A ladder of bounds on the lowest ¹A₁ and ³B₂ levels of LiH₂³⁺ (isosceles triangle with apex angle 150°, R = 1.25 bohr)

Two electrons move in the continuum around fixed nuclei: H(1) and H(2) are each a distance R from Li, at an angle of 150°, where R = 1.25. In atomic units Ĥ = h₁ + h₂ + 1/r₁₂, with h = −∇²/2 − 1/r_H(1) − 3/r_Li − 1/r_H(2). Energies omit the nuclear repulsion, 2·3/1.25 + 1/2.415 ≈ 5.214. The point group is C2v, with H(1) at (0, 1.21, −0.19), Li at (0, 0, 0.13) and H(2) at (0, −1.21, −0.19). In each of the sectors ¹A₁ (totally symmetric) and ³B₂ (transforming like y), the levels are E₀ ≤ E₁ ≤ …, with each multiplet counted once. Enclose E₀.

Bounds are rounded outwards (lower ones and ρ down, upper ones up). Percentage gaps come from the printed numbers.

The simplest bound unites the centres. With the hydrogen-like g_A = −∇²/2 − 5/r_A, h = (1/5)g_H(1) + (3/5)g_Li + (1/5)g_H(2), so dropping the repulsion and filling each g's shells gives at least −25 for singlets (1s²) and −15.625 for triplets (1s 2s). The states of h below −0.61 are counted by the eigenvalues above 1 of its Birman–Schwinger kernel. Expanding that in 1950 Sturmians, with a bound on the rest, shows that eigenvalue number 31 is at most 0.938, so there are only 30: 13×a₁ + 7×b₂ + 7×b₁ + 3×a₂. Gaussian orbitals |i⟩ approximate those, and 6×a₁ + 3×b₂ + 3×b₁ + a₂ more allow for correlation. Bounds on their residuals prove h ≥ Σ eᵢ|i⟩⟨i| − 0.61(1 − P), where P projects on all 43. These are the main ones used below, with their radius about the centre of charge, their mean inverse distance from each kind of centre (which shows where they sit) and their e:

orbital | √⟨r²⟩ | ⟨1/r_H(1)⟩ | ⟨1/r_Li⟩ | e
1a₁ | 0.588 | 0.81 | 3.00 | −6.108
1b₂ | 1.37 | 1.02 | 0.91 | −2.901
2a₁ | 1.52 | 0.86 | 0.99 | −2.558
3a₁ | 1.6 | 0.61 | 0.90 | −2.236
4a₁ | 2.1 | 0.64 | 0.58 | −1.542
2b₂ | 2.3 | 0.54 | 0.54 | −1.391
3b₂ | 3.0 | 0.46 | 0.47 | −1.286
5a₁ | 2.6 | 0.42 | 0.49 | −1.245
4b₂ | 3.5 | 0.38 | 0.35 | −0.836
5b₂ | 4.0 | 0.30 | 0.31 | −0.776

¹A₁ has 19·20/2 (a₁⊗a₁) + 10·11/2 (b₂⊗b₂) + 10·11/2 (b₁⊗b₁) + 4·5/2 (a₂⊗a₂) = 310 configurations. ³B₂ has 19·10 (a₁⊗b₂) + 10·4 (b₁⊗a₂) = 230 configurations. Without repulsion a configuration has its bare energy, the sum of its e. A state with an electron outside P is only known to lie above −6.108 − 0.61 = −6.718, a ceiling on every bound from these orbitals. Bazley's projection restores part of the repulsion: by Cauchy–Schwarz, 1/r₁₂ is at least the operator that is (Q r₁₂ Q)⁻¹ on a set Q of configurations and 0 elsewhere, so that replacement lowers every level.

Alone in Q, a configuration is lifted by 1/⟨r₁₂⟩, which is less than its true ⟨1/r₁₂⟩, while the others stay at their bare energies. The lowest few are:

sector | configuration | bare | ⟨r₁₂⟩ | bare + 1/⟨r₁₂⟩ | ⟨1/r₁₂⟩
¹A₁ | (1a₁)² | −6.108 − 6.108 = −12.216 | 0.7296 | −10.85 | 1.87
¹A₁ | 1a₁ 2a₁ | −6.108 − 2.558 = −8.666 | 1.504 | −8.00 | 0.943
¹A₁ | 1a₁ 3a₁ | −6.108 − 2.236 = −8.344 | 1.510 | −7.68 | 0.901
¹A₁ | 1a₁ 4a₁ | −6.108 − 1.542 = −7.650 | 2.070 | −7.17 | 0.579
¹A₁ | 1a₁ 5a₁ | −6.108 − 1.245 = −7.353 | 2.478 | −6.95 | 0.486
³B₂ | 1a₁ 1b₂ | −6.108 − 2.901 = −9.009 | 1.461 | −8.32 | 0.798
³B₂ | 1a₁ 2b₂ | −6.108 − 1.391 = −7.499 | 2.226 | −7.05 | 0.529
³B₂ | 1a₁ 3b₂ | −6.108 − 1.286 = −7.394 | 2.842 | −7.04 | 0.439
³B₂ | 1a₁ 4b₂ | −6.108 − 0.836 = −6.944 | 3.367 | −6.65 | 0.349
³B₂ | 1a₁ 5b₂ | −6.108 − 0.776 = −6.884 | 3.763 | −6.62 | 0.305

With Q made of all configurations of the lowest orbitals (20 s in all), each sector's first two levels are bounded as follows:

orbitals | size of Q in ¹A₁ | E₀ ≥ | E₁ ≥ | size of Q in ³B₂ | E₀ ≥ | E₁ ≥
1 | 1 | −10.846 | −8.666 | 0 | −9.009 | −7.499
2 | 2 | −10.841 | −8.666 | 1 | −8.325 | −7.499
3 | 4 | −10.800 | −8.344 | 2 | −8.317 | −7.499
4 | 5 | −10.798 | −8.344 | 2 | −8.317 | −7.499
6 | 12 | −10.780 | −7.953 | 4 | −8.313 | −7.499
9 | 18 | −10.778 | −7.952 | 13 | −8.295 | −7.048
13 | 34 | −10.770 | −7.930 | 21 | −8.295 | −7.047
30 | 153 | −10.756 | −7.920 | 112 | −8.288 | −7.037
36 | 211 | −10.732 | −7.914 | 167 | −8.266 | −7.024
43 | 310 | −10.612 | −7.843 | 230 | −8.254 | −7.022

For a normalized ψ of K symmetrized correlated Gaussians, λ = ⟨Ĥ⟩ is an upper bound and r = (Ĥ − λ)ψ is the residual. If λ < ρ ≤ E₁, then (Ĥ − E₀)(Ĥ − ρ) ≥ 0, which gives Temple's E₀ ≥ λ − ‖r‖²/(ρ − λ). Even with half its kinetic energy, h is certified to stay above −11.1. So with T the electrons' kinetic energy and any s > 0, Ĥ + c ≥ (T + s)/2 for c = 22.2 + s/2. Dividing the product by Ĥ + c discounts the residual's short wavelengths, and gives the weighted bound E₀ ≥ λ − μ(ρ + c)/(ρ − λ) for a certified μ ≥ 2⟨r|(T + s)⁻¹|r⟩. Both norms are rounded up far enough to cover the rounding of λ.

¹A₁ has ρ = −7.843, s = 5 and c = 24.7:

K | λ | ‖r‖² | μ | Temple's bound | weighted bound | seconds
2 | −10.299 | 36.0 | 0.400 | −25.0 | −13.045 | 0.03
4 | −10.440 | 23.0 | 0.117 | −19.30 | −11.200 | 0.08
8 | −10.482 | 12.9 | 0.0266 | −15.38 | −10.652 | 0.2
16 | −10.4924 | 5.96 | 0.00405 | −12.75 | −10.5182 | 0.4
32 | −10.49379 | 2.48 | 0.000430 | −11.430 | −10.49653 | 0.9
64 | −10.493940 | 0.830 | 3.42×10⁻⁵ | −10.808 | −10.494158 | 2.6
128 | −10.4939518 | 0.427 | 2.36×10⁻⁶ | −10.656 | −10.4939669 | 11

In the last row ρ − λ = 2.6509518, so the weighted bound subtracts 2.36×10⁻⁶·16.857/2.6509518 ≤ 0.0000151.

³B₂ has ρ = −7.022, s = 5 and c = 24.7:

K | λ | ‖r‖² | μ | Temple's bound | weighted bound | seconds
4 | −8.171 | 16.2 | 0.120 | −22.3 | −10.018 | 0.07
8 | −8.225 | 10.7 | 0.0358 | −17.12 | −8.752 | 0.2
16 | −8.2398 | 4.91 | 0.00666 | −12.28 | −8.3365 | 0.4
32 | −8.2425 | 2.53 | 0.000839 | −10.32 | −8.2547 | 0.8
64 | −8.24283 | 0.983 | 8.12×10⁻⁵ | −9.049 | −8.24401 | 2.7
128 | −8.242860 | 0.315 | 8.78×10⁻⁶ | −8.501 | −8.242988 | 9.4
256 | −8.2428628 | 0.243 | 1.90×10⁻⁶ | −8.442 | −8.2428904 | 36

In the last row ρ − λ = 1.2208628, so the weighted bound subtracts 1.90×10⁻⁶·17.678/1.2208628 ≤ 0.0000276.

Here are the lower bounds together. In brackets is each one's gap to the best upper bound, relative to the ionization energy (the ion's ground energy, from a separate trial function, less this level's upper bound: −6.106 + 10.493 = 4.387 for ¹A₁, −6.106 + 8.242 = 2.136 for ³B₂).

method | ¹A₁ | ³B₂
united centres | −25 (331%) | −15.625 (346%)
bare | −12.216 (39%) | −9.009 (36%)
Bazley, one configuration | −10.846 (8.0%) | −8.325 (3.8%)
Bazley, 43 orbitals | −10.612 (2.7%) | −8.254 (0.52%)
Temple | −10.656 (3.7%) | −8.442 (9.3%)
weighted | −10.4939669 (0.00034%) | −8.2428904 (0.0013%)
E₀ ∈ | [−10.4939669, −10.4939518] | [−8.2428904, −8.2428628]

³B₂ − ¹A₁ is in [2.2510614, 2.2511041], and the first row whose bound on ³B₂ proves that order is "bare". Adding at least 5.214 for the centres puts ¹A₁ above −5.280, at least 1.942 above separated ground-state Li⁺ + H⁺ + H⁺ (at most −(3 − 5/16)² ≤ −7.222, by a screened 1s² trial function). Adding at least 5.214 for the centres puts ³B₂ above −3.029, at least 1.971 above separated ground-state Li²⁺ + H + H⁺ (−9/2 − 1/2 = −5). The lowest triplet is ³B₂, as the same methods give ³A₁ ≥ −7.978, ³B₁ ≥ −7.692 and ³A₂ ≥ −7.008. The last trial functions have these means, which are not bounds (Σ runs over the electrons, and equivalent centres are averaged):

state | kinetic energy | r₁₂ | 1/r₁₂ | Σ1/r_H(1) | Σ1/r_Li
¹A₁ | 7.317 | 0.858 | 1.570 | 1.629 | 5.374
³B₂ | 5.906 | 1.59 | 0.730 | 1.794 | 3.763